Casimir inequalities for a spin-(½, 1, ½, ½) Heisenberg strip with four sites and one heptagon per cell

Each cell n ∈ ℤ has spins aₙ, bₙ, cₙ and dₙ of lengths ½, 1, ½ and ½ (ħ = 1), and

H = Σₙ [3 (aₙ·bₙ + bₙ·bₙ₊₁) + 2 (aₙ·dₙ + cₙ·aₙ₊₁ + dₙ·cₙ₊₁)].

Bound the ground-state energy per cell, e, in exact rationals by adding angular momenta.

Bounds and percentage ranges are rounded outwards (lower ends down, upper ends up), but a fraction's decimal after ≈ is rounded to the nearest. The gap and percentages come from the printed bounds.

Averaged over n, let x = ⟨aₙ·bₙ⟩, y = ⟨aₙ·dₙ + cₙ·aₙ₊₁⟩/2, z = ⟨bₙ·bₙ₊₁⟩ and u = ⟨dₙ·cₙ₊₁⟩, so that e = 3x + 4y + 3z + 2u. A block here is two groups of spins, with one coupling inside each and one between them. The pairs in a group of total length A add up to [A(A + 1) − Σs(s + 1)]/2, and groups of lengths A ≥ B have a scalar product in [−B(A + 1), AB]. A block's lowest level, averaged over its images under the lattice's symmetries, is a linear inequality on the means, and a linear program combines these.

Single bonds give x ≥ −1, y ≥ −3/4, z ≥ −2 and u ≥ −3/4, so e ≥ −3 − 3 − 6 − 3/2 = −27/2 = −13.5.

Blocks of three spins:
- a₁·(b₁ + d₁) ≥ −½×(3/2 + 1), so x + y ≥ −5/4 (the last optimum had −7/4).
- c₂·(d₁ + a₃) ≥ −½×(1 + 1), so y + u ≥ −1 (was −3/2).
- b₂·(b₁ + b₃) ≥ −1×(2 + 1), so z ≥ −3/2 (was −2).
Then e = x + 2(x + y) + 2(y + u) + 3z ≥ −1 − 5/2 − 2 − 9/2 = −10. An optimal point is x = −1, y = −1/4, z = −3/2, u = −3/4.

Blocks of four spins:
- a₂·(c₁ + b₂ + d₂) ≥ −½×(2 + 1), so x + 2y ≥ −3/2.
- b₂·(b₁ + a₂ + b₃) ≥ −1×(5/2 + 1), so x + 2z ≥ −7/2 (was −4).
Then e = (x + y) + (1/2)(x + 2y) + (3/2)(x + 2z) + 2(y + u) ≥ −5/4 − 3/4 − 21/4 − 2 = −37/4 = −9.25. An optimal point is x = −1, y = −1/4, z = −5/4, u = −3/4. Such blocks of five or six gain nothing in x, y, z and u alone.

Bring in the uncoupled p = ⟨bₙ·cₙ + dₙ·bₙ₊₁⟩/2, q = ⟨aₙ·bₙ₊₁ + bₙ·aₙ₊₁⟩/2 and r = ⟨aₙ·cₙ₊₁ + dₙ·aₙ₊₂⟩/2, which must cancel in the end:
- With a₂ + b₂ of length ½ or 3/2, (b₁ + b₃)·(a₂ + b₂) + 2 a₂·b₂ is at least −3/2 − 2 = −7/2 or −9/2 + 1 = −7/2, so x + z + q ≥ −7/4.
- (d₁ + c₂ + a₃)² ≥ 3/4 (spin ½ or more) puts its three pairs' sum at or above (3/4 − 3×3/4)/2, so y + u + r ≥ −3/4.
- With c₁ + a₂ of length 0 or 1, −b₁·(c₁ + a₂) + c₁·a₂ is at least 0 − 3/4 = −3/4 or −1 + 1/4 = −3/4, so y − p − q ≥ −3/4.
- With d₁ + b₂ of length ½ or 3/2, −3 a₃·(d₁ + b₂) + d₁·b₂ is at least −3/4 − 1 = −7/4 or −9/4 + 1/2 = −7/4, so p − 3q − 3r ≥ −7/4.
Then e = (5/6)(x + 2y) + (5/6)(x + 2z) + (4/3)(x + z + q) + (y + u) + (y + u + r) + (1/3)(y − p − q) + (1/3)(p − 3q − 3r) ≥ −5/4 − 35/12 − 7/3 − 1 − 3/4 − 1/4 − 7/12 = −109/12 ≈ −9.0833. An optimal point is x = −2/3, y = −5/12, z = −17/12, u = −7/12, p = 0, q = 1/3, r = 1/4.

Bring in the uncoupled t = ⟨bₙ·bₙ₊₂⟩, which must cancel in the end:
- With b₁ + a₂ + b₃ of length ½, 3/2 or 5/2, 5 b₂·(b₁ + a₂ + b₃) + 2 (b₁·a₂ + b₁·b₃ + a₂·b₃) is at least −5 − 4 = −9, −25/2 − 1 = −27/2 or −35/2 + 4 = −27/2, so 5x + 10z + 4q + 2t ≥ −27/2.
- With d₁ + c₂ of length 0 or 1, −b₂·(d₁ + c₂) + d₁·c₂ is at least 0 − 3/4 = −3/4 or −1 + 1/4 = −3/4, so u − 2p ≥ −3/4.
- b₁·b₃ ≤ 1×1, so t ≤ 1.
Then e = (25/22)(x + 2y) + (8/11)(x + z + q) + (5/22)(5x + 10z + 4q + 2t) + (1/11)(y + u) + (18/11)(y + u + r) + (3/11)(u − 2p) + (6/11)(p − 3q − 3r) − (5/11)t ≥ −75/44 − 14/11 − 135/44 − 1/11 − 27/22 − 9/44 − 21/22 − 5/11 = −395/44 ≈ −8.9773. An optimal point is x = −9/11, y = −15/44, z = −169/132, u = −29/44, p = 1/22, q = 23/66, r = 1/4, t = 1.

All two-group blocks of up to six among nine consecutive spins (ordered a₁, b₁, c₁, d₁, a₂, …), with 21 unknowns, give e ≥ −35/4 = −8.75 from 10 inequalities, a separate certificate that is not printed. The uncoupled p, q, r and t were picked with hindsight, by trying subsets of the means in this program's certificate.

From above, take products of blocks in which two groups at full length are coupled to their least total spin. The projection theorem gives the moments, and a bond between blocks has their product. Periods of 1 and 2 cells were searched.
- Single spins, repeated every two cells: point a₁, c₁, b₂, c₂, d₂ up and b₁, d₁, a₂ down. Then x = −1/2, y = (−3×1/4 + 1/4)/4 = −1/8, z = −1 and u = (−1/4 + 1/4)/2 = 0, so e ≤ −5.
- Pairs, repeated every two cells: couple d₁ with c₂ to a singlet, so that ⟨d₁·c₂⟩ = −3/4; likewise d₂ with c₃; point a₁, b₂ up and b₁, a₂ down. Then x = −1/2, y = 0, z = −1 and u = −3/4, so e ≤ −6.
- Up to five spins, repeated every two cells: couple a₁ + b₂ (spin 3/2) with b₁ + a₂ (spin 3/2) to a singlet, so that, for example, ⟨a₁·a₂⟩ = −5/12, ⟨b₁·b₂⟩ = −5/3 and ⟨a₁·b₁⟩ = −5/6; couple d₁ with c₂ to a singlet, so that ⟨d₁·c₂⟩ = −3/4; likewise d₂ with c₃. Then x = −5/6, y = 0, z = (−5/3 + 0)/2 = −5/6 and u = −3/4, so e ≤ −13/2 = −6.5.

Numerically, locally translation-invariant density matrices on 9 spins certify e ≥ −8.334 (0.7 s for the best cluster tried), and a matrix-product state of bond dimension 32 certifies e ≤ −7.766 (2 s). The gap between the rational bounds −35/4 (from all two-group blocks) and −13/2 is 2.25, about 29% of |e| ≈ 7.766. By the numerical bounds, the rational lower bound's own error is 18 to 44% of that gap.

The matrix-product state has x = −0.7997, y = −0.1067, z = −1.1730, u = −0.7108, p = 0.0110, q = 0.4024, r = 0.0950 and t = 0.6550 (uncertified). Its excess over −395/44, which includes its own error, is the sum of each inequality's slack times its multiplier:

inequality | slack | multiplier | product
x + 2y ≥ −3/2 | 0.4869 | 25/22 | 0.5533
x + z + q ≥ −7/4 | 0.1797 | 8/11 | 0.1307
5x + 10z + 4q + 2t ≥ −27/2 | 0.6911 | 5/22 | 0.1571
y + u ≥ −1 | 0.1825 | 1/11 | 0.0166
y + u + r ≥ −3/4 | 0.0275 | 18/11 | 0.0450
u − 2p ≥ −3/4 | 0.0172 | 3/11 | 0.0047
p − 3q − 3r ≥ −7/4 | 0.2688 | 6/11 | 0.1466
t ≤ 1 | 0.3450 | 5/11 | 0.1568

These products, from the rounded means, add up to 1.2108.

With coupling J on the y and u bonds, e = 3x + 2Jy + 3z + Ju. Keep to coupled pairs. Other blocks then matter too:
- a₂·(c₁ + d₂) ≥ −½×(1 + 1), so y ≥ −1/2.

J | optimal x, y, z, u | e ≥
0 to 3 | −1, −1/4, −5/4, −3/4 | −27/4 − (5/4)J
3 to 12 | −1/2, −1/2, −3/2, −1/2 | −6 − (3/2)J